Stretching zero-point energy of trifluoroborane

Consider the 3 bonds of trifluoroborane (SMILES FB(F)F), leaving out all other motion: 1, 2 and 3 are B–F (1.316 Å, a = 2.05 Å⁻¹). With Δrᵢ a bond's extension and aᵢ its Morse parameter, let xᵢ = aᵢΔrᵢ ∈ ℝ, pᵢ = −i∂/∂xᵢ and yᵢ = 1 − exp(−xᵢ). Wilson's kinetic matrix and B3LYP/def2-TZVPP force constants, rounded and without couplings under 0.4%, give symmetric matrices g and f. In cm⁻¹, H = p·gp + y·fy, with

p·gp = 10.2(p₁² + p₂² + p₃²) − 6.4(p₁p₂ + p₁p₃ + p₂p₃),
y·fy = 44200(y₁² + y₂² + y₃²) + 8600(y₁y₂ + y₁y₃ + y₂y₃).

Bound its lowest eigenvalue E. All claims are about this model, not about experiment.

Bounds, including any figure marked "at least" or "at most", are rounded outwards (lower ones down, upper ones up); within lower bounds, ε and d·η/2 are rounded up, and the bonds' energies down, while the full N is shrunk slightly. The percentages below come from the printed numbers.

Uncoupled, each bond would be a Morse oscillator with energy √(gᵢᵢfᵢᵢ) − gᵢᵢ/4, in all 3·668.896 = 2006.688. Since |2gᵢⱼpᵢpⱼ| ≤ ε(gᵢᵢpᵢ² + gⱼⱼpⱼ²) for ε = |gᵢⱼ|/√(gᵢᵢgⱼⱼ), and likewise for f, paying for the cross terms leaves the shares (0.372, 0.372, 0.372) of the gᵢᵢ and (0.804, 0.804, 0.804) of the fᵢᵢ. So E ≥ 3·366.25 = 1098.75, and with one quantum in bond 1 the next level is at least 1825.58.

Completing a square with any vector field F(x) gives p·gp ≥ div F − F·g⁻¹F. Take F = N(y − η) for a matrix N with diagonal d, so that div F = Σdᵢ(1 − yᵢ), and put η = f⁻¹d/2. What remains is a quadratic form, and

E ≥ tr N − d·η/2 whenever f − Nᵀg⁻¹N ⪰ 0.

For N = diag(447.9, 447.9, 447.9) that matrix has the pivots 16600, 12500, 20.2, and E ≥ 1343.7 − 2.85. The choice N = √(gf) makes the matrix vanish. Its trace is half the sum of the harmonic frequencies 895.9, 1462.4, 1462.4, which before their rounding is at least 1910.33. It has d = (636.78, 636.78, 636.78) and η = (0.00603, 0.00603, 0.00603), whose unrounded values give d·η/2 ≤ 5.76. A rounded version that passes the test exactly is N = [636.76, −94.42, −94.42; −94.42, 636.76, −94.42; −94.42, −94.42, 636.76], which gives 1904.52.

From above, take the product of exp(−bᵢ(1 − mᵢ)xᵢ + bᵢyᵢ), with b = (65.83, 65.83, 65.83) and means ⟨y⟩ = m = (0.00636, 0.00636, 0.00636). Its energy is 1000.79 (kinetic) + 1000.73 (variances) + 6.41 (m·fm). Ritz's method multiplies it by polynomials in y. Each distance below is to the best opposite bound, 1904.57 or 1904.91, relative to the anharmonic correction 5.76.

method | bound | distance | time
N diagonal | ≥ 1340.85 | 9790% | 20 ms
N full (9 entries) | ≥ 1904.57 | 5.9% | 3 ms
degree 0 (1 function) | ≤ 2008.0 | 1800% | 20 ms
degree 2 (10 functions) | ≤ 1915.3 | 186% | 20 ms
degree 4 (35 functions) | ≤ 1906.2 | 28% | 20 ms
degree 6 (84 functions) | ≤ 1905.07 | 8.7% | 30 ms
degree 8 (165 functions) | ≤ 1904.93 | 6.3% | 40 ms
degree 12 (455 functions) | ≤ 1904.91 | 5.9% | 30 ms

Temple's inequality cannot start, since 1825.58 is 79.3 below the trial energy. So 1904.57 ≤ E ≤ 1904.91 for trifluoroborane, and the uncoupled value is too high by at least 100.

Relative to the diagonal, bonds 1 and 2 are coupled by −0.314 in g and 0.097 in f, and their y's have correlation −0.217 in the Ritz state. Ignoring it in every pair costs at most 570 from below (N diagonal) and at most 110 from above (a product).

Gaps and ratios use the printed bounds unless stated. Intermediate decimals and uncertified values are each rounded from full precision. The final lower bound is that of the full N, kept to eight decimals. The rounded N that is printed proves less.